Temple's inequality by Wick ordering in two dimensions

(a) A particle in two dimensions has H = −∇² + V with V = x⁴/10 + x³y/4 + y⁴ + x²y/4 + x² + y² (ħ²/2m = 1). E₀ is its lowest energy. Enclose E₀ from the mean and variance of H in a Gaussian.
(b) As in (a), with V = x⁴/5 + x³y/4 + y⁴ + x²y/4 + x² + y².
(c) As in (a), with V = x⁴/2 + x³y/4 + y⁴ + x²y/4 + x² + y².

Bounds are rounded outwards (lower ones down, upper ones up), and energy variances are rounded up. Gaps and percentages come from the rounded numbers as printed.

(a) The ground state is unchanged by every reversal of coordinates that keeps V; let E₁ be the next such level. With V₀ = 25x²/36 + 16y²/9,
  V − V₀ = (1/10)(x² + 5xy/4 − 5y²/3 + 25/36)² + (13/18)(15xy/52 + y² + 3x/26 − 77/156)² + (73/624)(xy + 63x/73 − 52y/73 + 10/73)² + (245/3504)(x + 36y/35 + 41/105)² + (1/30)(y − 1/2)² − 53/216
V₀'s first such excited state is the one that grows as x times its Gaussian, at 5/6 + 4/3 + 5/3 = 23/6, so E₁ ≥ 23/6 − 53/216 > 7/2 = ρ. If E₁ ≥ ρ, then (H − E₀)(H − ρ) ≥ 0, so a state of mean energy η < ρ and variance σ² gives Temple's bounds η − σ²/(ρ − η) ≤ E₀ ≤ η.

If a Gaussian φ² gives x the variance α, the Wick powers :x²: = x² − α, :x³: = x³ − 3αx and :x⁴: = x⁴ − 6αx² + 3α² are orthogonal, with ⟨(:xⁿ:)²⟩ = n!αⁿ. Mixed powers are their products. In them, the constant term of Hφ/φ is η and the rest gives σ².

Take φ = e^(−x²/2 − y²), with variances (1/2, 1/4). Then
  Hφ/φ = x⁴/10 + x³y/4 + y⁴ + x²y/4 − 3y² + 3
    = (1/10):x⁴: + (1/4):x³y: + :y⁴: + (1/4):x²y: + (3/10):x²: + (3/8):xy: − (3/2):y²: + (1/8):y: + 201/80
  σ² = (1/10)²(3/2) + (1/4)²(3/16) + (3/32) + (1/4)²(1/8) + (3/10)²(1/2) + (3/8)²(1/8) + (3/2)²(1/8) + (1/8)²(1/4) ≤ 0.477
with 59% of that from :y²:. So η = 201/80 and E₀ ≥ 201/80 − 0.477/(7/2 − 201/80) = 64131/31600 > 2.029.

Take φ = e^(−3x²/5 − 9y²/10), with variances (5/12, 5/18). Then
  Hφ/φ = x⁴/10 + x³y/4 + y⁴ + x²y/4 − 11x²/25 − 56y²/25 + 3
    = (1/10):x⁴: + (1/4):x³y: + :y⁴: + (1/4):x²y: − (19/100):x²: + (5/16):xy: − (43/75):y²: + (5/48):y: + 2141/864
  σ² = (1/10)²(625/864) + (1/4)²(625/5184) + (625/4374) + (1/4)²(125/1296) + (19/100)²(25/72) + (5/16)²(25/216) + (43/75)²(25/162) + (5/48)²(5/18) ≤ 0.242
with 59% of that from :y⁴:. So η = 2141/864 and E₀ ≥ 2141/864 − 0.242/(7/2 − 2141/864) > 2.241.

So 2.241 ≤ E₀ ≤ 2.479, a gap of 9.7% of the zero-point energy. Numerically (uncertified) E₀ ≈ 2.4519. On the same scale the lower bounds 2.029 and 2.241 miss it by 17% and 8.6%, and the upper bounds 2.513 and 2.479 by 2.5% and 1.1%.

(b) With V₀ = x² + y²,
  V − V₀ = (1/5)(x² + 5xy/8 − 5y²/4 + 5y/8)² + (11/16)(5xy/22 + y² + 5y/22 − 4/11)² + (17/44)(xy − 5y/17 + 5/34)² + (6/17)(y + 5/24)² − 11/96
V₀'s first such excited state is the one that grows as x times its Gaussian, at 1 + 1 + 2 = 4, so E₁ ≥ 4 − 11/96 > 19/5 = ρ.

Take φ = e^(−x²/2 − y²), with variances (1/2, 1/4). Then
  Hφ/φ = x⁴/5 + x³y/4 + y⁴ + x²y/4 − 3y² + 3
    = (1/5):x⁴: + (1/4):x³y: + :y⁴: + (1/4):x²y: + (3/5):x²: + (3/8):xy: − (3/2):y²: + (1/8):y: + 207/80
  σ² = (1/5)²(3/2) + (1/4)²(3/16) + (3/32) + (1/4)²(1/8) + (3/5)²(1/2) + (3/8)²(1/8) + (3/2)²(1/8) + (1/8)²(1/4) ≤ 0.657
with 43% of that from :y²:. So η = 207/80 and E₀ ≥ 207/80 − 0.657/(19/5 − 207/80) = 79371/38800 > 2.045.

Take φ = e^(−2x²/3 − 5y²/6), with variances (3/8, 3/10). Then
  Hφ/φ = x⁴/5 + x³y/4 + y⁴ + x²y/4 − 7x²/9 − 16y²/9 + 3
    = (1/5):x⁴: + (1/4):x³y: + :y⁴: + (1/4):x²y: − (59/180):x²: + (9/32):xy: + (1/45):y²: + (3/32):y: + 4047/1600
  σ² = (1/5)²(243/512) + (1/4)²(243/2560) + (243/1250) + (1/4)²(27/320) + (59/180)²(9/32) + (9/32)²(9/80) + (1/45)²(9/50) + (3/32)²(3/10) ≤ 0.267
with 73% of that from :y⁴:. So η = 4047/1600 and E₀ ≥ 4047/1600 − 0.267/(19/5 − 4047/1600) > 2.319.

So 2.319 ≤ E₀ ≤ 2.530, a gap of 8.4% of the zero-point energy. Numerically (uncertified) E₀ ≈ 2.5063. On the same scale the lower bounds 2.045 and 2.319 miss it by 18% and 7.5%, and the upper bounds 2.588 and 2.530 by 3.3% and 0.95%.

(c) With V₀ = 16x²/9 + 16y²/9,
  V − V₀ = (1/2)(x² + xy/4 − y²/3 + y/4 − 7/9)² + (17/18)(3xy/68 + y² + 3y/68 − 37/51)² + (245/816)(xy − 27y/245 + 104/245)² + (218/735)(y + 52/109)² − 2711/2943
V₀'s first such excited state is the one that grows as x times its Gaussian, at 4/3 + 4/3 + 8/3 = 16/3, so E₁ ≥ 16/3 − 2711/2943 > 22/5 = ρ.

Take φ = e^(−x² − y²), with variances (1/4, 1/4). Then
  Hφ/φ = x⁴/2 + x³y/4 + y⁴ + x²y/4 − 3x² − 3y² + 4
    = (1/2):x⁴: + (1/4):x³y: + :y⁴: + (1/4):x²y: − (9/4):x²: + (3/16):xy: − (3/2):y²: + (1/16):y: + 89/32
  σ² = (1/2)²(3/32) + (1/4)²(3/128) + (3/32) + (1/4)²(1/32) + (9/4)²(1/8) + (3/16)²(1/16) + (3/2)²(1/8) + (1/16)²(1/4) ≤ 1.04
with 61% of that from :x²:. So η = 89/32 and E₀ ≥ 89/32 − 1.04/(22/5 − 89/32) = 88631/41440 > 2.138.

Take φ = e^(−3x²/4 − 7y²/8), with variances (1/3, 2/7). Then
  Hφ/φ = x⁴/2 + x³y/4 + y⁴ + x²y/4 − 5x²/4 − 33y²/16 + 13/4
    = (1/2):x⁴: + (1/4):x³y: + :y⁴: + (1/4):x²y: − (1/4):x²: + (1/4):xy: − (39/112):y²: + (1/12):y: + 1041/392
  σ² = (1/2)²(8/27) + (1/4)²(4/63) + (384/2401) + (1/4)²(4/63) + (1/4)²(2/9) + (1/4)²(2/21) + (39/112)²(8/49) + (1/12)²(2/7) ≤ 0.284
with 56% of that from :y⁴:. So η = 1041/392 and E₀ ≥ 1041/392 − 0.284/(22/5 − 1041/392) > 2.492.

So 2.492 ≤ E₀ ≤ 2.656, a gap of 6.2% of the zero-point energy. Numerically (uncertified) E₀ ≈ 2.6316. On the same scale the lower bounds 2.138 and 2.492 miss it by 19% and 5.3%, and the upper bounds 2.782 and 2.656 by 5.7% and 0.93%.